Sums of squares for a spin-½ chain with XZ, YY and X terms

Each site n ∈ ℤ has a spin ½, with Pauli matrices Xₙ, Yₙ, Zₙ, and

H = Σₙ [−XₙZₙ₊₁ − 2 YₙYₙ₊₁ + 1.5 Xₙ].

Bound the ground-state energy per site, e, by writing H as a constant plus squares.

Bounds are rounded outwards (lower ones down, upper ones up), but values after ≈ are rounded to the nearest. Gaps come from the printed numbers.

Term by term, e ≥ −4.5. Anticommuting terms do better: (−X₁Z₂ − 2Y₂Y₃ + 1.5X₂)² = 7.25, so e ≥ −√7.25 ≥ −2.693.

A square A†A has a nonnegative mean, and a Pauli string's lies in [−1, 1]. Write ≃ for equality once summed over translates.
A = 11 + 6X₂ − 4X₁Z₂ − 8Y₂Y₃ has A†A = 237 + 132X₂ − 88X₁Z₂ − 176Y₂Y₃ ≃ 237 + 132X₁ − 88X₁Z₂ − 176Y₁Y₂.
The summand of H is then ≃ (1/88) A†A − 237/88, so e ≥ −237/88 ≈ −2.6932. That does no better than the anticommuting sets.

Matrix-product states of bond dimension χ give e ≤ −2.492 (χ = 2) and −2.505 (χ = 4 to 32). The best product state found has −2.300, which puts the correlation energy at about 0.205. Gaps to −2.505 below are fractions of that.

A semidefinite program finds the best squares built from all strings, of limited length, in a window of sites, with leftover terms of H bounded by their size:

most factors | most sites spanned | window | strings | e ≥ | gap | time
1 | 1 | 4 | 13 | −3.005 | 244% | 0.01 s
1 | 1 | 12 | 37 | −3.00001 | 241% | 0.02 s
2 | 2 | 4 | 40 | −2.597 | 45% | 0.02 s
2 | 2 | 10 | 112 | −2.535 | 15% | 0.3 s
2 | 3 | 6 | 100 | −2.542 | 18% | 0.2 s
3 | 3 | 4 | 112 | −2.597 | 45% | 0.1 s
3 | 3 | 6 | 208 | −2.541 | 18% | 2 s
2 | 3 | 10 | 184 | −2.523 | 8.8% | 2 s

So −2.523 ≤ e ≤ −2.505. The lower bound comes from the row (2, 3, 10), by a separate certificate that is not printed. The row (2, 2, 10) falls from −2.535 to −2.555 when the squares may not use Yₙ anywhere, −2.555 without Zₙ, −2.541 without XₙYₙ₊₁, −2.540 without YₙZₙ₊₁, −2.540 without Xₙ, −2.538 without YₙXₙ₊₁, −2.537 without YₙYₙ₊₁ and −2.536 without the identity. Other strings, which it uses no more than these, were not tested.

uncertified mean | best row's optimum | trial state
XₙZₙ₊₁ | 0.415 | 0.437
YₙYₙ₊₁ | 0.669 | 0.624
Xₙ | −0.513 | −0.547